The 0–0 Franck–Condon factor for ¹³⁰Te¹H⁻ → ¹³⁰Te¹H

In the photodetachment of ¹³⁰Te¹H⁻, each electronic state has a vibrational Hamiltonian H = −B d²/dρ² + V on ρ = r/rₑ > 0, where r is the bond length and z = 1 − 1/ρ. In cm⁻¹, for the reduced mass 1.0001 u, without rotation or electron spin:

¹³⁰Te¹H⁻ (¹Σ⁺): rₑ = 1.673 Å, B = 6.022, V = 177300z² − 100000z³ − 206000z⁴ − 160000z⁵ + 1200000z⁶, fitted to CCSD(T)/def2-TZVPPD energies from 1.36 to 2.32 Å.
¹³⁰Te¹H (²Π): rₑ = 1.664 Å, B = 6.088, V = 188900z² − 90000z³ − 231000z⁴ − 237000z⁵ + 1200000z⁶, fitted to CCSD(T)/def2-TZVPP energies from 1.34 to 2.34 Å.

Outside those ranges each V is only made to keep a single well. These rounded numbers define the problem. Use energy bounds to enclose q, the squared overlap in r of the two exact ground states. All claims are about this model, not about experiment.

Bounds, including any figure marked "at least", are rounded outwards (lower ones down, upper ones up), with Eckart's ε − L and α rounded up, and β − L down. Percentages, ratios and ⟨V⟩ (as ε less the kinetic energy) come from the printed numbers, but ε − L for several functions does not.

If a trial state has energy ε, and L ≤ E₀ and ε < β ≤ E₁, then Eckart's inequality limits its angle α from the ground state: sin²α ≤ (ε − L)/(β − L), in radians. A better L is Temple's, ε − σ²/(β − ε), where σ² is the energy variance. Kratzer's potential D(z − η)² supplies a first L, and β, through its levels D(1 − η)²(1 − g/n²), with g = D/B and n = v + ½ + √(g + ¼).

For ¹³⁰Te¹H⁻, V ≥ 124680(z − 0.0004)² − 0.1 (g = 20704) gives L = 862, and V ≥ 125000(z − 0.001)² − 1 gives β = 2558. The state ρ^170.43 exp(−169ρ) has kinetic energy 6.022·169²/339.86 = 506.07 and ⟨V⟩ ≈ 516.61, so ε ≤ 1022.68. Then sin²α ≤ 161/1696, and α ≤ 0.314. Its energy variance is 1622, so Temple's bound is L = 1021.61, which gives sin²α ≤ 1.07/1536 and α ≤ 0.0264. On a grid, uncertified, α = 0.0069.

For ¹³⁰Te¹H, V ≥ 129200z² (g = 21222) gives L = 883, and V ≥ 129000z² gives β = 2619. The state ρ^175.37 exp(−174ρ) has kinetic energy 6.088·174²/349.74 = 527.021 and ⟨V⟩ ≈ 534.903, so ε ≤ 1061.924. Then sin²α ≤ 179/1736, and α ≤ 0.327. Its energy variance is 1233, so Temple's bound is L = 1061.131, which gives sin²α ≤ 0.793/1557 and α ≤ 0.0226. On a grid, uncertified, α = 0.0060.

In r the trial states decay as exp(−101.01614r) and exp(−104.56731r), and peak at 1.6872 and 1.6771 Å. With I(n, k) = Γ(n)/kⁿ their overlap is

I(346.8, 205.58345)/√(I(341.86, 202.03228)·I(351.74, 209.13462)) ≈ 0.99836 ≈ cos 0.05729.

Angles between states obey the triangle inequality, so with Temple's bounds the exact states are 0.05729 ± 0.049 apart, and 0.988 ≤ q ≤ 1.000. The table's later rows mix in neighbouring powers of ρ, equally on both sides, and θ is the angle between the two trial states.

functions | L from | ε − L of ¹³⁰Te¹H⁻ | α of ¹³⁰Te¹H⁻ | ε − L of ¹³⁰Te¹H | α of ¹³⁰Te¹H | θ | q | width/0.996780 | time
1 | Kratzer | 161 | 0.314 | 179 | 0.327 | 0.0573 | [0.58, 1.00] | 42% | –
1 | Temple | 1.07 | 0.0264 | 0.793 | 0.0226 | 0.05729 | [0.988, 1.000] | 1.2% | 6 ms
3 | Temple | 1.04 | 0.0261 | 0.806 | 0.0228 | 0.05710 | [0.988, 1.000] | 1.2% | 7 ms
5 | Temple | 0.00135 | 0.000938 | 0.00230 | 0.00122 | 0.056831 | [0.99652, 0.99702] | 0.050% | 10 ms
7 | Temple | 0.000214 | 0.000374 | 0.000184 | 0.000344 | 0.0568293 | [0.99669, 0.99686] | 0.017% | 20 ms
9 | Temple | 1.15×10⁻⁶ | 2.74×10⁻⁵ | 6.97×10⁻⁷ | 2.12×10⁻⁵ | 0.05682926 | [0.996768, 0.996780] | 0.0012% | 30 ms

Three functions gain almost nothing over one. From 1 to 9 functions the sum of Temple's two gaps shrinks 1000000-fold, but that of the angles, which go as their square roots, only 1000-fold. In the last row ¹³⁰Te¹H⁻ contributes 56% of the total. Harmonic states exp(−a(r − rₑ)²/2), with a₁ = 61.3045 and a₂ = 63.6168 Å⁻² and centres 0.009 Å apart, would give q = [2√(a₁a₂)/(a₁ + a₂)]·exp(−0.009²a₁a₂/(a₁ + a₂)) ≈ 0.997304, too high by at least 0.00052. Since q > ½, no other level of ¹³⁰Te¹H can take a larger share than v = 0. The nine functions put the zero-point energies in [1022.4047, 1022.4048] and [1061.7174, 1061.7175], so it changes by an amount in [39.31260, 39.31280] cm⁻¹.

Gaps and ratios use the printed bounds unless stated. Intermediate decimals and uncertified values are each rounded from full precision.